A donor in a parabolic well and a perpendicular magnetic field

The confinement has ω_z = 0.5, and B = 3 lies along z. In effective atomic units and without spin, H = ½(p + A)² + 0.125z² − 1/r, with A = (−1.5y, 1.5x, 0). Enclose E, the lowest level with L_z = m = −1 and odd parity under z → −z, in the 3D continuum.

Bounds, including intermediate ones, are rounded outwards (lower ones down, upper ones up). Gaps and percentages come from the printed numbers.

In this sector H = H₀ − 1/r with H₀ = ½p² + 1.125ρ² + 0.125z² − 1.5, where ρ² = x² + y². Its transverse frequency is 1.5. Its spectrum in the sector starts at E₀ = 2·1.5 + 1.5·0.5 − 1.5 = 2.25.

Dropping the harmonic terms leaves the Coulomb level n = 3, so E ≥ −1/18 − 1.5. By the diamagnetic inequality in the half-space z > 0, 0.125(p + A)² − 1/r ≥ −0.125/0.25. The rest of H is at least 1.7745, so E ≥ 1.2745. The tangent 1.125ρ² ≥ 1.4981 − 0.49875/ρ² turns |m| = 1 into 0.05 and n into 2.05, so dropping the well in z, E ≥ −0.1209. Giving 0.08p² to the attraction puts its level n = 3 at −(1/18)/0.16. Then H₀ − 0.08p² starts at 3.75·√0.84 − 1.5 ≥ 1.9369. Together, E ≥ 1.5896. From above, the trial function r² e^(−λr) with nℓ = 3d has ⟨H⟩ = 0.5λ² − (1/3)λ − 1.5 + 9.75/λ², and λ = 2.2 gives E ≤ 2.2012.

To prove E ≥ ε, show that H − ε has no negative eigenvalue. For a share t of the kinetic energy, write H − ε = [t(p² + λ²)/2 − 1/r] + W. The bracket is diagonal in the Sturmians, which are Coulomb functions with the common exponent λ and ⟨1/r⟩ = 1. Its entries are tλn − 1, with n = radial nodes + ℓ + 1, so only the first few are negative. If W ≥ 0, then W ≥ WP(PWP)⁻¹PW for any projector P (Aronszajn), and with P on a few Sturmians that leaves a finite matrix. For one function φ, with w = ⟨s, Wφ⟩ on each Sturmian s, the determinant changes sign, so that one negative eigenvalue is lifted, if ⟨φ, Wφ⟩ + Σw²/(tλn − 1) < 0. Sturmians left out of a table have w = 0.

Take t = 0.1202, λ = 2.5 and ε = 1.638. Then H₀ − 0.0601p² starts at 3.75·√0.8798 − 1.5 ≥ 2.0174. That is at least ε + tλ²/2 = 2.013625, so W ≥ 0. For the single Sturmian φ with nℓ = 3d,
  Wφ = [6.5985/r − 6.263 + 1.125ρ² + 0.125z²]φ.
The table has each operator's element between s and φ at λ = 1. By scaling, w is their sum with the weights −6.263/2.5 = −2.5052, 1.125/2.5³ = 0.072 and 0.125/2.5³ = 0.008, plus 6.5985 for s = φ.
s (nℓ) | overlap | ρ² | z² | w | tλn − 1 | w²/(tλn − 1)
3d | 3 | 24 | 18 | 0.9549 | −0.0985 | −9.257
4d | −√6/2 | −12√6 | −9√6 | 0.7755 | 0.202 | 2.977
5d | 0 | 24√21/7 | 18√21/7 | 1.226 | 0.5025 | 2.991
5g | 0 | −30√14/7 | 30√14/7 | −1.026 | 0.5025 | 2.095
6d | 0 | −6√14/7 | −9√14/14 | −0.2502 | 0.803 | 0.07796
6g | 0 | 6√35/7 | −6√35/7 | 0.3245 | 0.803 | 0.1311
The last column and ⟨φ, Wφ⟩ = 0.9549 add up to −0.030 < 0. That lifts the bracket's only negative entry, so E ≥ 1.638.

Now P takes all Sturmians with n ≤ N. The upper bound is Rayleigh–Ritz's in the same shells, with its own λ, and both are checked in interval arithmetic.
N | functions | λ | t | lower | upper | gap/binding | seconds, given λ
3 | 1 | 2.5 | 0.1202 | 1.639 | 2.21 | 0.99 | 0.02
4 | 2 | 3 | 0.0942 | 1.642 | 2.02 | 0.65 | 0.01
5 | 4 | 2.6 | 0.1107 | 1.662 | 1.769 | 0.18 | 0.02
7 | 9 | 3 | 0.0907 | 1.6677 | 1.689 | 0.037 | 0.02
9 | 16 | 3 | 0.09033 | 1.67004 | 1.6727 | 0.0046 | 0.02
12 | 30 | 4 | 0.05852 | 1.670377 | 1.67060 | 3.8e-4 | 0.03
16 | 56 | 4 | 0.05852 | 1.6704217 | 1.6704329 | 1.9e-5 | 0.04
22 | 110 | 4 | 0.058 | 1.670430725 | 1.670430762 | 6.4e-8 | 0.03
The binding energy obeys 0.579569238 ≤ E₀ − E ≤ 0.579569275, and relative gaps use its lower end. The earlier lower bounds fall short of the best upper one by 557% (free atom), 68% (diamagnetic inequality), 309% (tangent), 14% (shared kinetic energy) and 5.6% (one-function projection). For a host like GaN (mass 0.22, permittivity 9.5) the energy unit is 66.3 meV, so this level lies about 38.4 meV below E₀ at 378 T.

Keeping only the lowest angular momenta, at N = 16 and the same λ, with t searched afresh:
max ℓ | its weight in ψ at N = 22 (uncertified) | lower | upper
2 | 0.8422 | 1.648 | 1.97
4 | 0.1398 | 1.6681 | 1.723
6 | 0.0162 | 1.67019 | 1.6786
8 | 0.0016 | 1.67038 | 1.6715
10 | 1.5e-4 | 1.670413 | 1.67056

The best Ritz function's moments (uncertified), with the first trial's in brackets, are ⟨1/r⟩ ≈ 0.605 (0.733), ⟨ρ²⟩ ≈ 1.28 (1.65) and ⟨z²⟩ ≈ 2.40 (1.24).

Varying a factor on the confining frequencies:
factor | E₀ | binding at least | at most
0.3 | 1.725 | 0.42219 | 0.42220
0.7 | 2.025 | 0.52744 | 0.52745
1 | 2.25 | 0.57956 | 0.57957
1.4 | 2.55 | 0.63152 | 0.63157

The sector's lowest level of H + gρ² is concave in g, and its slope is the mean ⟨ρ²⟩. So the chords between lower bounds at ±g and E ≤ 1.670430762 enclose that mean.
g | lower at g | lower at −g | mean ≥ | ≤
0.3 | 2.031978790 | 1.259056933 | 1.20 | 1.38
0.03 | 1.708511208 | 1.631862519 | 1.269 | 1.286
0.003 | 1.674260409 | 1.666596165 | 1.2765 | 1.2782
The magnetic moment is −dE/dB = 0.5 − 0.75⟨ρ²⟩, so it lies between −0.4587 and −0.4573.